# Turning a rounded numerical certificate into a proof: one C–O σ bond and one lone pair of the anion C[C-]1NO1

The anion C₂H₄NO⁻ (SMILES C[C-]1NO1, with its heavy atoms numbered from the left). Bond lengths in Å: C2–O 1.47. We keep 4 electrons in 3 localized RHF/6-31G orbitals, and freeze the other 28. Filled in the mean field: 1 = σ(C2–O), 2 = sp(C2). Empty: 3 = σ*(C2–O).

H = Σ h_pq E_pq + ½ Σ (pq|rs) (E_pq E_rs − δ_qr E_ps), where E_pq = a†_p↑ a_q↑ + a†_p↓ a_q↓. It is defined by these rounded integrals, in units of 10 millihartree, with h_pq = h_qp and (pq|rs) = (qp|rs) = (rs|pq). Any others are zero.
h11 = −192, h22 = −152, h33 = −126, h12 = −10, h13 = −6, h23 = −9
(11|11) = 73, (11|22) = 37, (11|33) = 60, (22|22) = 64, (22|33) = 49, (33|33) = 62
(12|12) = 1, (13|13) = 15, (23|23) = 5
(11|12) = 1, (11|13) = −11, (11|23) = 6, (22|12) = 1, (22|13) = 10, (22|23) = −1, (33|12) = 1, (33|13) = 2, (33|23) = 3
(12|13) = 1, (12|23) = 2, (13|23) = −1

Proved bounds are rounded outwards, and the gaps between them come from the printed numbers. Means, estimates and other approximate numbers below are rounded one at a time, so a list of them can miss its exact total in the last digit, and one that shows as zero may just be small.

Let E be the lowest energy of 4 electrons with total spin 0. A numerical solver can find a sum of squares that nearly equals H − L, but its output is inexact, so it proves nothing as it stands. The aim is to repair it while giving up as little of L as possible. We keep very few digits here, so that the cost of each step shows.

## A trial state

H is small enough to diagonalize numerically, so we use the ground state and its energy to choose a short trial state, allowing up to nine configurations and 30 determinants in all. For an upper bound, mix these configurations, where |↑↓2⟩ means a†_1↑ a†_2↓ a†_3↑ a†_3↓ acting on the vacuum, and so on:
φ1 = |220⟩
φ2 = |022⟩
φ3 = |202⟩
φ4 = |↑↓2⟩ − |↓↑2⟩
The determinant |220⟩ has the energy −2·192 − 2·152 + 73 + 64 + 4·37 − 2·1 = −405. By the Slater–Condon rules, the lower triangle of ⟨φi|H + 405|φj⟩ is
φ1: 0
φ2: 15, 161
φ3: 5, 1, 114
φ4: 2, −12, −12, 214
Take ψ = 100 φ1 − 9 φ2 − 4 φ3 − 2 φ4. Then ⟨ψ|H + 405|ψ⟩ = −16631 and ⟨ψ|ψ⟩ = 10105, so E ≤ −405 − 16631/10105 ≤ −406.64.

## The solver's answer

Let e_pqrs = E_pq E_rs − δ_qr E_ps, n_p = E_pp and T_pq = E_pq + E_qp, with numbers in place of subscripts, as in e1123, let N count the electrons, and let S² be the square of their total spin. P_pp = a_p↓ a_p↑ and P_pq = a_q↓ a_p↑ + a_p↓ a_q↑ remove singlet pairs. R_pq = (√2 a_q↑ a_p↑, a_q↓ a_p↑ + a_q↑ a_p↓, √2 a_q↓ a_p↓) removes a triplet pair. S_pq = ½ a_p† σ a_q, with σ the Pauli matrices, is a spin vector. Products of vectors are summed over their components. We give the solver a small penalty, refined over three runs, that favours using fewer operators. The solver says that H − L ≈ Σ G_XY X†Y + Z, with L = −406.68, where
Z = (N − 4)(−51 + 8.7 n1 + 34.5 n2 + 34.2 n3 + 0.4 T12 + 2.8 T13 + 1.9 T23) + 4.5 S²
vanishes on the states in question. G should be positive semidefinite, which would make the first part a sum of squares. It has these blocks, shown by their lower triangles.

Block 1:
P11†: 62.5
P22†: 10.9, 2.2
P33†: 6.2, 1.1, 0.6
P12†: 0.1, 0, 0, 0
P13†: −11.9, −2, −1.2, 0, 2.3
P23†: 0.2, −0.1, 0, 0, −0.1, 0

Block 2:
R12†: 0.2
R13†: 2.3, 21.7
R23†: 0.2, 2.1, 0.2

Block 3:
n1: 0.2
E12: −0.4, 1.2
E13: −1, 2.3, 40.8
E21: 1, −2.8, −3.3, 6.3
n2: −0.2, 0.4, 0.9, −1, 0.2
E23: 0.2, 0.7, 2.4, −1.6, 0.1, 18.4
E31: −0.1, 0.2, 3.8, −0.4, 0.1, 0, 0.4
E32: 0, 0, −0.5, 0, 0, 0.8, −0.1, 0
n3: 0, 0, 0, −0.1, 0, 0, 0, 0, 0

Block 4:
S11: 0.3
S12: −0.1, 1.2
S13: 1.2, −2.5, 9
S21: 0, 2.9, −5.2, 6.9
S22: −0.3, −0.4, −0.4, −1.2, 0.5
S23: −1.8, −5, 2.3, −13, 4.2, 35.4
S31: −0.1, 0.1, −0.7, 0.2, 0.1, 0.5, 0.1
S32: 0.1, 0.2, 0, 0.5, −0.2, −1.6, 0, 0.1
S33: 0, 0.3, −0.6, 0.8, −0.1, −1.4, 0, 0.1, 0.1

## What is wrong with it

First, the identity isn't exact. To find the error ε = H − L − Z − Σ G X†Y, put everything in normal order, using
P_pr†P_qs = e_pqrs + e_psrq, halved for each P with two equal indices
R_pr†R_qs = e_pqrs − e_psrq
E_qp†E_rs = e_pqrs + δ_qr E_ps
S_qp†S_rs = ¾ δ_qr E_ps − ¼ e_pqrs − ½ e_psrq
The adjoints of P and R give the same two-electron terms, along with one-electron terms and constants from their commutators. An operator and its adjoint have the same mean in a real state, so we count them together. For example, here are a few coefficients in H, less those in Z and in each block that has them:
e1233: 2 − 0.8 + 0.2 − 4.2 + 0.2 + 2.85 = 0.25
e1331: 15 + 4.5 − 2.3 + 21.7 − 41.2 + 2.275 = −0.025
e1332: −2 + 0.2 + 4.2 − 4.6 + 2.25 = 0.05
e2223: −2 − 3.8 + 0.2 − 0.2 + 6 = 0.2
e2332: 5 + 4.5 + 0.2 − 18.4 + 8.775 = 0.075
Altogether,
ε = 0.18 − 0.15 E11 − 0.05 E12 + 0.3 E13 − 0.225 E22 − 0.5 E23 + 0.25 E33 − 0.05 e1111 − 0.35 e1112 + 0.05 e1113 + 0.15 e1122 + 0.05 e1123 − 0.1 e1133 + 0.05 e1212 + 0.15 e1213 − 0.075 e1221 + 0.1 e1223 − 0.05 e1231 − 0.15 e1232 + 0.25 e1233 + 0.15 e1313 − 0.15 e1322 − 0.25 e1323 − 0.025 e1331 + 0.05 e1332 − 0.1 e1333 − 0.05 e2222 + 0.2 e2223 + 0.05 e2233 − 0.1 e2323 + 0.075 e2332 + 0.25 e2333 − 0.05 e3333

Second, an optimal G has eigenvalues at zero, and rounding pushes some of them below it. The blocks' lowest eigenvalues, rounded down and checked exactly, are −0.073, −0.053, −0.114 and −0.095.

## The crudest repair

The mean of each E is at most 2 in size, and that of each e at most 4. Adding up the sizes of the coefficients gives ε ≥ 0.18 − 2·1.475 − 4·3.075 = −15.07. A block whose lowest eigenvalue is −η is at least −η Σ X†X, and each X†X is at most its largest eigenvalue:
block 1: Σ X†X ≤ 1 + 1 + 1 + 2 + 2 + 2 = 9
block 2: Σ X†X ≤ 6 + 6 + 6 = 18
block 3: Σ X†X ≤ 4 + 2 + 2 + 2 + 4 + 2 + 2 + 2 + 4 = 24
block 4: Σ X†X ≤ 0.75 + 1.5 + 1.5 + 1.5 + 0.75 + 1.5 + 1.5 + 1.5 + 0.75 = 11.25
So E ≥ −406.68 − 15.07 − 9·0.073 − 18·0.053 − 24·0.114 − 11.25·0.095 = −427.16575.

## Using the number of pairs

That allows every term of ε to be as bad as the limits of 2 and 4 permit, all at once, although its mean in ψ is only about −0.05. A better way is to treat ε like a Hamiltonian. For a fixed number of particles it is a constant plus a sum over pairs, with its one-particle part shared among each particle's partners. So it is at least that constant, plus the number of singlet pairs times the lowest singlet eigenvalue of that two-particle matrix, and the same for triplets. Here the electrons form 3 singlet and 3 triplet pairs, and the 2 holes 1 and 0. With the eigenvalues rounded down,
by electrons, ε ≥ 0.18 − 3·0.433 − 3·0.145 = −1.554
by holes, ε ≥ 0.08 − 0.422 = −0.342

The same method applies to the sum of the terms −η Σ X†X, whose mean in ψ is about −1.73. By electrons, it is at least −1.611 − 3·0.244 + 3·0.157 = −1.872. By holes, it is at least −1.368 − 0.431 = −1.799. So E ≥ −406.68 − 0.342 − 1.799 = −408.821.

## Letting the pair blocks absorb the errors

An error only matters in the directions where G is nearly zero. Elsewhere G can absorb it for nothing. The blocks of P and R are themselves a two-particle matrix for electrons, and those of their adjoints are one for holes. So add ε, and the terms −η Σ X†X of all the other blocks, to one of these before taking its lowest eigenvalues.
With blocks 1 and 2, by holes, the sum is at least −1.288 − 0.56 = −1.848.
So E ≥ −406.68 − 1.848 = −408.528.

## Raising only the cheap diagonal entries

Adding η to every diagonal entry of a block costs η times the mean of Σ X†X. It may be cheaper to raise only the entries that its negative directions need, and among those to prefer an X†X with a small mean in ψ.
In block 3 the means are about 3.97, 0.02, 0.02, 0.00, 3.99, 0.00, 1.98, 1.98 and 0.04. Adding 0.02 for n1, 0.39 for E12, 0.01 for E31, 0.1 for E32 and 0.09 for n3 makes it positive.
In block 4 the means are about 0.00, 0.01, 0.01, 0.00, 0.00, 0.00, 1.48, 1.48 and 0.00. Adding 0.13 for S11, 0.08 for S12, 0.27 for S21, 0.11 for S22, 0.03 for S31, 0.03 for S32 and 0.22 for S33 makes it positive.
With these in place of the terms in η, the sum by holes is at least −0.36 − 0.907 = −1.267. So E ≥ −406.68 − 1.267 = −407.947.

## Writing out the squares instead

Another way to make a block positive is to write it as explicit squares. Complete the square on its largest diagonal entry, round the coefficients, and repeat until only rounding errors are left. Squares are positive however they are rounded, and what is left of the block joins ε.
block 3: 40.8|E13 − 0.02 n1 + 0.06 E12 − 0.08 E21 + 0.02 n2 + 0.06 E23 + 0.09 E31 − 0.01 E32|² + 18.3|E23 + 0.01 n1 + 0.03 E12 − 0.08 E21 − 0.01 E31 + 0.05 E32|² + 5.92|E21 + 0.16 n1 − 0.43 E12 − 0.16 n2 − 0.02 E31 + 0.01 E32 − 0.02 n3|²
block 4: 35.4|S23 − 0.05 S11 − 0.14 S12 + 0.06 S13 − 0.37 S21 + 0.12 S22 + 0.01 S31 − 0.05 S32 − 0.04 S33|² + 8.87|S13 + 0.15 S11 − 0.25 S12 − 0.5 S21 − 0.07 S22 − 0.08 S31 + 0.01 S32 − 0.06 S33|²
With no terms in η, the sum by holes is then at least 0.063208 − 0.958 = −0.894792. So E ≥ −406.68 − 0.894792 = −407.574792.

## What each repair costs

| repair | loss from L, in millihartree |
| --- | --- |
| adding up the sizes | 205 |
| counting pairs | 21.4 |
| absorbing the errors | 18.5 |
| raising only the cheap entries | 12.7 |
| writing out the squares | 8.95 |

## Result

So, rounding outwards, −407.58 ≤ E ≤ −406.64 is proved for this Hamiltonian. The window is 0.94 wide (about 9.4 millihartree). Diagonalizing in floating point gives E ≈ −406.68, which isn't part of the proof.